Building the Kantorovich potential of five electrons on 9 sites of a triangular lattice

A finite lattice model has five electrons, at most one per site. Along two unit vectors at 60°, the sites are A (2,0), B (1,1), C (0,2), D (1,2), E (2,2), F (3,2), G (0,3), H (1,3), J (2,3):

    A
   B
  C D E F
   G H J

The gate-screened pair energy 120(1/r − 1/√(r² + 9)) is rounded to w = 82, 35, 27, 15, 12 at squared distances r² = 1, 3, 4, 7, 9. The mean occupations are ρ = A 0.4, B 0.4, C 0.8, D 0.8, E 0.4, F 0.2, G 0.8, H 0.8, J 0.4. A plan is a mixture of configurations (lists of occupied sites) with these means, and V is the least mean repulsion of any plan. No quantum state with these occupations has less.

The pair energies are
   B  C  D  E  F  G  H  J
A 82 27 35 27 15 15 15 12
B    82 82 35 15 35 27 15
C       82 27 12 82 35 15
D          82 27 82 82 35
E             82 35 82 82
F                15 35 82
G                   82 27
H                      82

Given any potential u on the sites, call a configuration's repulsion minus its sum of u its net energy. If c is the lowest of the 126 net energies, averaging gives V ≥ c + Σ u_i ρ_i. Start from the Hartree potential Σ_{j≠i} w_ij ρ_j, rounded: u = A 125, B 237, C 222, D 296, E 255, F 149, G 245, H 249, J 187. The lowest is BCEGJ, with c = 435 − 237 − 222 − 255 − 245 − 187 = −711, so V ≥ −711 + 1161 = 450.

If every lowest configuration has at most k electrons in a set S, but ρ(S) > k, raising u on S by δ gains δ(ρ(S) − k), until a fuller configuration ties. Each step scans many sets for an S with a large gain. It lists the configurations that are lowest, then one that ties with them soonest and its present net energy. A site written twice counts double, and is raised by 2δ.
1. S = CDGHJ has ρ = 3.6 but gets 3 from BCEGJ. BDGHJ has 4 there, at 549 − 237 − 296 − 245 − 249 − 187 = −665, so δ = 46. Now u = (125, 237, 268, 342, 255, 149, 291, 295, 233), c = −849, V ≥ 477.6.
2. S = AEFGH has ρ = 2.6 but gets 2 from BCEGJ, BDGHJ. BDFGH has 3 there, at 482 − 237 − 342 − 149 − 291 − 295 = −832, so δ = 17. Now u = (142, 237, 268, 342, 272, 166, 308, 312, 233), c = −883, V ≥ 487.8.
3. S = CDEH has ρ = 2.8 but gets 2 from BCEGJ, BDFGH, BDGHJ. ACDHJ has 3 there, at 420 − 142 − 268 − 342 − 312 − 233 = −877, so δ = 6. Now u = (142, 237, 274, 348, 278, 166, 308, 318, 233), c = −895, V ≥ 492.6.
4. S = CDGH has ρ = 3.2 but gets at most 3 from ACDHJ, BCEGJ, BDFGH, BDGHJ. CDFGH has 4 there, at 534 − 274 − 348 − 166 − 308 − 318 = −880, so δ = 15. Now u = (142, 237, 289, 363, 278, 166, 323, 333, 233), c = −940, V ≥ 495.6.
5. S = ABCDEG has ρ = 3.6 but gets 3 from ACDHJ, BDFGH, BDGHJ, CDFGH. ACDGJ has 4 there, at 412 − 142 − 289 − 363 − 323 − 233 = −938, so δ = 2. Now u = (144, 239, 291, 365, 280, 166, 325, 333, 233), c = −946, V ≥ 496.8.
6. S = DE has ρ = 1.2 but gets 1 from ACDGJ, ACDHJ, ACEGH, BCEGH, BDFGH, BDGHJ, CDFGH. CDEGJ has 2 there, at 549 − 291 − 365 − 280 − 325 − 233 = −945, so δ = 1. Now u = (144, 239, 291, 366, 281, 166, 325, 333, 233), c = −947, V ≥ 497.
7. S = ABCDDEGH has ρ = 5.2 but gets 5 from ACDGJ, ACDHJ, ACEGH, BCEGH, BDFGH, BDGHJ, CDEGJ, CDFGH. CDEGH has 6 there, at 671 − 291 − 366 − 281 − 325 − 333 = −925, so δ = 22. Now u = (166, 261, 313, 410, 303, 166, 347, 355, 233), c = −1057, V ≥ 501.4.

The lowest configurations can now be mixed into ρ, and such a plan attains the bound:
probability | configuration | repulsion | sum of u
0.2 | ACDGJ | 27 + 35 + 15 + 12 + 82 + 82 + 15 + 82 + 35 + 27 = 412 | 1469
0.2 | ACDHJ | 27 + 35 + 15 + 12 + 82 + 35 + 15 + 82 + 35 + 82 = 420 | 1477
0.2 | BCEGH | 82 + 35 + 35 + 27 + 27 + 82 + 35 + 35 + 82 + 82 = 522 | 1579
0.2 | BDFGH | 82 + 15 + 35 + 27 + 27 + 82 + 82 + 15 + 35 + 82 = 482 | 1539
0.2 | CDEGH | 82 + 27 + 82 + 35 + 82 + 82 + 82 + 35 + 82 + 82 = 671 | 1728
Hence V = 0.2·412 + 0.2·420 + 0.2·522 + 0.2·482 + 0.2·671 = 501.4, which is 78.6 below the mean field, Σ_{i<j} w_ij ρ_i ρ_j = 580. Relative to that 78.6, the gap was 65% initially, 17% after step 2, 7.4% after step 4 and 5.6% after step 6.